Rydberg blockade on a king's graph with vacancies (10 atoms), at detuning Δ = 1.5

10 atoms sit on a square grid of spacing 1 (dots are empty):
  .  .  1  2  3
  .  4  .  5  6
  7  8  9 10  .
A radius of 1.6 blockades 18 pairs: 1–2, 1–4, 1–5, 2–3, 2–5, 2–6, 3–5, 3–6, 4–7, 4–8, 4–9, 5–6, 5–9, 5–10, 6–10, 7–8, 8–9, 9–10. No such pair may be doubly excited. In units of half the Rabi frequency, H = −Σ σˣᵢ − Δk on the allowed configurations, where k counts excited atoms and Δ = 1.5. Bound the lowest energy E₀.

Bounds, including those on Hψ/ψ, ⟨k⟩ and the cliques' levels, are rounded outwards (lower ones down, upper ones up). Widths come from the printed bounds.

Keeping the blockade only inside the cliques {1}, {2,3,5,6}, {4,7,8}, {9,10} enlarges the space, which can only lower the energy. Each clique is then a superatom whose drive grows as √size, with lowest level −(1.5 + √(2.25 + 4×4))/2 > −2.887, −(1.5 + √(2.25 + 4×3))/2 > −2.638, −(1.5 + √(2.25 + 4×2))/2 > −2.351 and −(1.5 + √(2.25 + 4×1))/2 = −2, so E₀ ≥ −2.887 − 2.638 − 2.351 − 2 = −9.876.

Off-diagonal elements are ≤ 0, so E₀ ≥ min Hψ/ψ for any ψ > 0 (Barta). The N(k) configurations with k excitations leave at most F(k) atoms free to be excited. Take ψ = 1ᵏ. Then Hψ/ψ (last column) is lowest for an excited set that leaves the most free:
k | N | such a set | its free atoms | F | −k − 1.5k − F ≥
0 | 1 | {} | {1…10} | 10 | −10
1 | 10 | {7} | {1,2,3,5,6,9,10} | 7 | −9.5
2 | 27 | {1,3} | {7,8,9,10} | 4 | −9
3 | 19 | {1,3,7} | {9,10} | 2 | −9.5
4 | 4 | {1,3,7,9} | {} | 0 | −10
So this ψ gives E₀ ≥ −10.00. From above, ψ = 1.6ᵏ weights the rows by N×2.56ᵏ ≈ 1, 25.6, 177, 319, 172. The unrounded weights give ⟨k⟩ ≥ 2.914, so E₀ ≤ −(1.5 + 2/1.6)⟨k⟩ ≤ −8.01.

Now let ψ be any function of k. Barta gives E₀ ≥ −9.49 if every ratio r(k) = ψ(k+1)/ψ(k) has F(k)r(k) ≤ 9.49 − 1.5k − k/r(k−1). Rounding each down:
  r(0) = 9.49/10 → 0.949
  r(1) = (9.49 − 1.5 − 1/0.949)/7 → 0.99
  r(2) = (9.49 − 3 − 2/0.99)/4 → 1.117
  r(3) = (9.49 − 4.5 − 3/1.117)/2 → 1.152
and finally 9.49 − 6 − 4/1.152 ≈ 0.018 ≥ 0. This is a tridiagonal eigenproblem with squared off-diagonals (k+1)F(k) = 10, 14, 12, 8. Rayleigh's upper bound replaces F(k) by its mean (k+1)N(k+1)/N(k), giving 10, 2²×27/10 ≈ 10.8, 3²×19/27 ≈ 6.33, 4²×4/19 ≈ 3.37.

Or each excited atom brings its own factor:
atoms | neighbours | factor | true occupation ≈
7 | 7: {4,8} | 1.11 | 0.61
1 | 1: {2,4,5} | 1.54 | 0.76
3 | 3: {2,5,6} | 1.09 | 0.61
8 | 8: {4,7,9} | 1.06 | 0.13
10 | 10: {5,6,9} | 1.16 | 0.37
2 | 2: {1,3,5,6} | 0.47 | 0.01
4 | 4: {1,7,8,9} | 0.52 | 0.01
6 | 6: {2,3,5,10} | 1.09 | 0.12
9 | 9: {4,5,8,10} | 1.11 | 0.35
5 | 5: {1,2,3,6,9,10} | 0.22 | 0.001
Of the 61 configurations, none is worse than the first of these three:
  {4,5} excited, none free: −3 − 1/0.52 − 1/0.22 ≥ −9.469
  {2,4,10} excited, none free: −4.5 − 1/0.47 − 1/0.52 − 1/1.16 ≥ −9.413
  {1,3,8,10} excited, none free: −6 − 1/1.54 − 1/1.09 − 1/1.06 − 1/1.16 ≥ −9.373
So E₀ ≥ −9.469, against −10.00 with one factor.

Barta's and Rayleigh's bounds, each optimized separately, with parameters counted after symmetry and widths relative to the 2.6765 that driving provably gains below −6:
  ψ(k), from the two tridiagonal eigenvalues (4 parameters): [−9.4843, −8.1205], 51%
  a factor per excited atom (10 parameters): [−9.3742, −8.6338], 28%
  × a function of k (13 parameters): [−9.0741, −8.6388], 16%
  × a factor per free atom (21 parameters): [−8.7845, −8.6725], 4.2%
  × pair factors at distance 2 in the blockade graph (32 parameters): [−8.7397, −8.6738], 2.5%
  eigenvector (all 61 configurations): [−8.6766, −8.6765]

Elsewhere ψ(k) gives [−2.16, −2.03] at Δ = −4, [−5.93, −5.02] at Δ = 0, [−10.98, −9.63] at Δ = 2 and [−80.40, −80.16] at Δ = 20. For large Δ the ends approach −4Δ − 8/Δ and −4Δ − 3.37/Δ.